Classical Heisenberg spins on the chain, with J₁, J₂ and J₄

The infinite chain has a site at every integer x, and R is the distance between two sites. Each site has a classical unit vector S in three dimensions, and H = Σ J Sᵢ·Sⱼ, counting each pair once, with couplings labelled by symmetry class.

class | R² | example | pairs per site
1 | 1 | 0 to 1 | 1
2 | 4 | 0 to 2 | 1
4 | 16 | −3 to 1 | 1

Bound the ground-state energy per site, E₀, for (J₁, J₂, J₄) = (−20, 2, −3), (5, 1, −1), (3, 1, −1) and (−6, 1, 1).

Decimal bounds are rounded outwards (lower ones down, upper ones up). Gaps come from the printed bounds.

The Luttinger–Tisza method relaxes |S| = 1 on every site to ⟨|S|²⟩ = 1 on average. The energy is then a quadratic form in Fourier modes, so E₀ ≥ min λ(k), where λ is Λ = ½ Σ J e^(ik·r), summed over the separations r. Here k·r = ux.
Λ = J₁ cos u + J₂ cos 2u + J₄ cos 4u

Symmetric points of the zone give:
k₁ = 0°: J₁ + J₂ + J₄
k₂ = 180°: J₂ + J₄ − J₁

For (−20, 2, −3), in terms of each class's mean C = ⟨Sᵢ·Sⱼ⟩, the energy per site is E = −20C₁ + 2C₂ − 3C₄ ≥ −25. A squared sum of the spins a, b, c, … of a cluster is never negative, and averaging it over the cluster's symmetry images constrains these means. Brackets give the classes of its pairs. Elaborate squares can do better than simple ones, but are listed only where they match the best bound from λ.
On the straight row a at 0, b at 1, c at 2 [ab, bc in class 1; ac in 2], ⟨|2b − a − c|²⟩ = 6 − 8C₁ + 2C₂, so L₁ = 3 − 4C₁ + C₂ ≥ 0. So E + 21 = 2L₁ + 12(1 − C₁) + 3(1 − C₄) ≥ 0.
In floating point, λ = −21, 19 at the symmetric points. The least found is −21, at k₁.
Collinear spins at azimuth k·r on the site at r, with k = 0°, all at polar angle 90° (as whenever none is given), have C = (1, 1, 1) and E = −21. So E₀ = −21. Relative to the size of the upper bound, the gaps were 19% (bonds) and 0 (squares).

For (5, 1, −1), E = 5C₁ + C₂ − C₄ ≥ −7.
On the sites of L₁, ⟨|a + 2b + c|²⟩ = 6 + 8C₁ + 2C₂, so L₂ = 3 + 4C₁ + C₂ ≥ 0. So E + 5 = L₂ + (1 + C₁) + (1 − C₄) ≥ 0.
Here λ = 5, −5 at the symmetric points. The least found is −5, at k₂.
Collinear spins with k = 180° have C = (−1, 1, 1) and E = −5. So E₀ = −5. The gaps were 40% (bonds) and 0 (squares). The lower bound used only ⟨|S|²⟩ = 1, so it holds for every mode. The uniform mode has eigenvalue 5, so at magnetization M, E ≥ −5 + 10M², and a field h ≥ 20, which adds −hM, saturates the spins.

For (3, 1, −1), E = 3C₁ + C₂ − C₄ ≥ −5.
On the straight row a at −1, b at 0, c at 1, d at 2, e at 3 [ab, bc, cd, de in 1; ac, bd, ce in 2; ad, be in a further class 3, with R² = 9; ae in 4], ⟨|2a + 2b + 2c + d − e|²⟩ = 14 + 18C₁ + 8C₂ − 4C₄, so L₃ = 7 + 9C₁ + 4C₂ − 2C₄ ≥ 0. So E + 3 = (1/4)L₃ + (3/4)(1 + C₁) + (1/2)(1 − C₄) ≥ 0.
Here λ = 3, −3 at the symmetric points. The least found is −3, at k₂.
Collinear spins with k = 180° have C = (−1, 1, 1) and E = −3. So E₀ = −3. The gaps were 67% (bonds) and 0 (squares).

For (−6, 1, 1), E = −6C₁ + C₂ + C₄ ≥ −8.
On the straight row −2, 0, 2 [ab, bc in 2; ac in 4], L₄ = ⟨|a − b + c|²⟩ = 3 − 4C₂ + 2C₄ ≥ 0. So E + 45/8 = (3/2)L₁ + (1/8)L₄ + (3/4)(1 + C₄) ≥ 0.
Here λ = −4, 8 at the symmetric points. Along k = q, with t = cos q, λ = 8t⁴ − 6t² − 6t, which is least at t = 0.7837. The least found is −5.3695, at k = 38.4°. A grid of N steps along each reciprocal period misses at most B(2π/N)²/8, where B sums bounds on Λ's second derivatives in those phases. With B = 26, the grids N = 8, 64, 8192 (refined only where needed, in interval arithmetic) have the least λ = −5.2426, −5.3669, −5.3695, and so prove E₀ ≥ −7.3, −5.399, −5.3696.
Coplanar spins with k = 38.4° have C = (0.7837, 0.2284, −0.8957) and E ≤ −5.3695. So −5.3696 ≤ E₀ ≤ −5.3695. The gaps were 49% (bonds), 4.8% (squares) and 0.0019% (Luttinger–Tisza, all from the grid and rounding).